The anatomy of a DQG certificate for triplet FeN⁺, (10e, 9o)

The bond length is set to 1.52 Å. H is the Coulomb Hamiltonian of 10 electrons in the 9 natural orbitals of a ³A₂ CASSCF/cc-pVDZ solution, with 11 inner orbitals (7 a₁, 2 b₁, 2 b₂) kept full. This finite model is defined by its integrals in double precision, and its lower bounds say nothing about the continuum.

Orbitals (C2v labels; main atomic weights):
1 (a₁): N 2sσ
2 (a₁): σ; N 2p 55%, Fe 3d 43%
3 (b₁), 4 (b₂): π; Fe 3d 54%, N 2p 45%
5 (a₁): mixed σ; Fe 3d 41%, N 2p 29%
6 (a₂): Fe 3dδ
7 (b₁), 8 (b₂): π*; N 2p 54%, Fe 3d 45%
9 (a₁): σ*; Fe 4s 51%, N 2p 15%, non-valence 19%

The determinant Φ with occupations |222211000⟩ and unpaired spins up lies at −1316.2639 hartree. E is H's lowest triplet eigenvalue, in millihartree (mEh) from there, and −E will be called the correlation energy. Which spin and symmetry blocks of the D, Q and G conditions carry the lower bound, and which squares hold its slack?

Energy bounds are rounded outwards (lower ones down, upper ones up). The gaps and percentages that follow come from the printed numbers, except the channels' shares in Φ and Ψ, which are rounded to add up to 100%.

⟨H⟩ is linear in the one- and two-electron density matrices (the moments), so its minimum under conditions that every state obeys is a lower bound, here certified in interval arithmetic. The minimizing moments are called the optimum. With annihilators a, occupations n = a†a and their total N, ⟨B†B⟩ ≥ 0 for any linear combination B of monomials aa (D), a†a† (Q) or a†a (G). For aaa (T1) or a†aa (T2), the three-electron terms cancel in ⟨B†B + BB†⟩ ≥ 0. T2′ is ⟨B†B + CC†⟩ ≥ 0, where C is of type a†aa and B adds single annihilators to it. The moments are averaged over the triplet (Φ's and Ψ's below, too), and obey the sum rules ⟨S²⟩ = 2 and ⟨X(N − 10)⟩ = 0 for X = 1 or a†a. So the 10 electrons form 14 singlet and 31 triplet pairs, and the 8 holes 9 and 19. The singlet operators are P(p,q) = (a_p↑a_q↓ + a_q↑a_p↓)/√2, P(p,p) = a_p↑a_p↓ and C(p,q) = (a†_p↑a_q↑ + a†_p↓a_q↓)/√2, and the triplets are represented by R(p,q) = a_p↑a_q↑ and M(p,q) = a†_p↑a_q↓. Each condition thus splits into a singlet and a triplet channel, which are matrices with a row for each operator.

Full CI (1,904 ³A₂ functions) gives a state Ψ with the leading weights |222211000⟩ 0.732, |220211200⟩ 0.041, |222011020⟩ 0.041, |221111110⟩ 0.036, |221211100⟩ 0.025, |222111010⟩ 0.025 and occupations 1.992, 1.901, 1.779, 1.779, 1.039, 1.001, 0.225, 0.225, 0.061. Another triplet lies only about 63 mEh higher, so an optimum may resemble a mixture of states more than Ψ. Ψ proves E ≤ −339.61 and is numerically exact, so a lower bound's gap to that is its own slack. DQG gives E ≥ −397.2 in 0.2 s, a gap of 57.59 mEh, or 17% of the correlation energy.

The multipliers found write H − L = Σ w B†B, with L the bound and w ≥ 0 in mEh, up to the sum rules and the spin average. So in Φ the squares add up to −L = 397.2 mEh. These are the largest, with the leading terms of each normalized B (all such details are uncertified).
block | terms of B that annihilate Φ | its other terms | w | ⟨B†B⟩ in Φ | product
G singlet A₁ | 0.42 C(3,7) + 0.42 C(4,8) − 0.42 C(2,9) + … | −0.34 C(6,6) + 0.26 C(7,3) + 0.26 C(8,4) + 0.21 C(1,1) + 0.18 C(5,2) + … | 1818 | 0.17 | 309
Q singlet A₁ | 0.91 P†(1,1) + 0.17 P†(2,2) + … | 0.11 P†(7,7) + 0.11 P†(8,8) − 0.06 P†(5,9) + 0.05 P†(9,9) | 714 | 0.026 | 18.6
That is 82% of the sum.

In Ψ they add up to the gap, and the bound would be exact if every B annihilated Ψ. These are the largest there.
block | terms of B that annihilate Φ | its other terms | w | ⟨B†B⟩ in Ψ | product
G singlet A₁ | 0.42 C(3,7) + 0.42 C(4,8) − 0.42 C(2,9) + … | −0.34 C(6,6) + 0.26 C(7,3) + 0.26 C(8,4) + 0.21 C(1,1) + 0.18 C(5,2) + … | 1818 | 0.0069 | 12.5
G triplet A₁ | 0.67 M(9,9) − 0.37 M(3,3) − 0.37 M(4,4) + … | 0.06 M(5,5) − 0.04 M(7,3) − 0.04 M(8,4) + 0.02 M(9,2) + … | 93.6 | 0.025 | 2.34
G triplet A₁ | 0.89 M(1,1) + 0.23 M(2,2) + 0.21 M(3,3) + … | 0.03 M(6,6) − 0.02 M(5,5) + 0.02 M(5,1) − 0.02 M(5,2) − 0.01 M(7,3) + … | 516 | 0.0044 | 2.27
G singlet A₂ | 0.39 C(2,6) − 0.36 C(3,8) − 0.36 C(4,7) + … | 0.11 C(6,2) + 0.11 C(9,6) − 0.05 C(7,4) − 0.05 C(8,3) + 0.02 C(6,1) | 127 | 0.017 | 2.16
That is 33% of the sum.

Each channel's share of those two sums, over all its squares before rounding, and the bound without it:
channel | rows | in Φ | in Ψ | E ≥ without it | factor on the gap
D singlet | 45 | 2% | 6% | −408.1 | ×1.19
D triplet | 36 | < 1% | 1% | −397.5 | ×1.01
Q singlet | 45 | 10% | 12% | −443.6 | ×1.81
Q triplet | 36 | < 1% | 4% | −399.6 | ×1.04
G singlet | 81 | 84% | 60% | −3778 | ×59.7
G triplet | 81 | 4% | 17% | −418.6 | ×1.37

Without the G singlet, the optimum violates G, for example on orbitals 3, 4 [π] and 7, 8 [π*]. Take B₁ = a†₇↓a₃↓, B₂ = a†₄↓a₈↓ and B₃ = a†₃↑a₇↑.
rounded mean of | Ψ | optimum
B₁†B₁ = n₃↓(1−n₇↓) = n₃↓ − n₃↓n₇↓ | 0.869 | 0.274
B₂†B₂ = (1−n₄↓)n₈↓ = n₈↓ − n₄↓n₈↓ | 0.092 | 0.190
B₃†B₃ = (1−n₃↑)n₇↑ = n₇↑ − n₃↑n₇↑ | 0.092 | 0.190
B₁†B₂ = a†₃↓a₇↓a†₄↓a₈↓ = a†₃↓a†₄↓a₈↓a₇↓ | −0.039 | −0.174
B₁†B₃ = a†₃↓a₇↓a†₃↑a₇↑ = a†₃↑a†₃↓a₇↓a₇↑ | −0.217 | −0.305
B₂†B₃ = a†₈↓a₄↓a†₃↑a₇↑ = −a†₃↑a†₈↓a₇↑a₄↓ | 0.020 | −0.271
For B = B₁ + B₂ + B₃, the last column gives ⟨B†B⟩ = 0.274 + 0.190 + 0.190 − 2×0.174 − 2×0.305 − 2×0.271 = −0.846, against 0.581 in Ψ.

Without the Q singlet, the optimum violates Q, for example on orbital 6 [Fe 3dδ]. For B = a†₆↑a†₆↓, B†B = (1−n₆↑)(1−n₆↓) = 1 − n₆↑ − n₆↓ + n₆↑n₆↓ has the rounded mean 0.000 in Ψ, but −0.027 in that optimum.

Without the G triplet, the optimum violates G, for example on orbital 1 [N 2sσ]. For B = a†₁↑a₁↓, B†B = (1−n₁↑)n₁↓ = n₁↓ − n₁↑n₁↓ has the mean 0.001 in Ψ, but −0.022 in that optimum.

Without the D singlet, the optimum violates D, for example on orbitals 5 [mixed σ] and 9 [σ*]. Take B₁ = a₉↓a₉↑ and B₂ = a₅↓a₅↑.
rounded mean of | Ψ | optimum
B₁†B₁ = n₉↑n₉↓ | 0.008 | 0.027
B₂†B₂ = n₅↑n₅↓ | 0.041 | 0.023
B₁†B₂ = a†₉↑a†₉↓a₅↓a₅↑ | 0.000 | −0.101
In the last column the cross term's size exceeds the Cauchy–Schwarz limit √(0.027×0.023) = 0.025. For B = B₁ + B₂, ⟨B†B⟩ = 0.027 + 0.023 − 2×0.101 = −0.152, against 0.049 in Ψ.

Without the Q triplet, the optimum violates Q, for example on orbitals 3, 4 [π] and 7, 8 [π*]. Take B₁ = a†₄↑a†₈↑ and B₂ = a†₃↑a†₇↑.
rounded mean of | Ψ | optimum
B₁†B₁ = (1−n₄↑)(1−n₈↑) = 1 − n₄↑ − n₈↑ + n₄↑n₈↑ | 0.018 | −0.005
B₂†B₂ = (1−n₃↑)(1−n₇↑) = 1 − n₃↑ − n₇↑ + n₃↑n₇↑ | 0.018 | −0.005
B₁†B₂ = a₈↑a₄↑a†₃↑a†₇↑ = a†₃↑a†₇↑a₈↑a₄↑ | −0.003 | −0.012
The last column's −0.005 for B₁ is already impossible, and the cross term makes it worse. For B = B₁ + B₂, ⟨B†B⟩ = −0.005 − 0.005 − 2×0.012 = −0.034, against 0.030 in Ψ.

Dropping a single symmetry block of G gives these lower bounds, and factors on the gap.
symmetry | rows | singlet | triplet
A₁ | 25 | −3767 (×59.5) | −417.9 (×1.36)
A₂ | 16 | −417.1 (×1.35) | −397.2 (×1.00)
B₁ | 20 | −408.5 (×1.20) | −397.5 (×1.01)
B₂ | 20 | −408.5 (×1.20) | −397.5 (×1.01)

Adding three-index channels to DQG, one at a time:
added | rows | E ≥ | gap closed | seconds
T1 doublet | 240 | −375.8 | 37% | 0.5
T1 quartet | 84 | −395.5 | 3.0% | 0.4
T2′ doublet | 738 | −350.19 | 82% | 3.9
T2′ quartet | 324 | −382.2 | 26% | 0.8
all four | 1386 | −350.08 | 82% | 4.9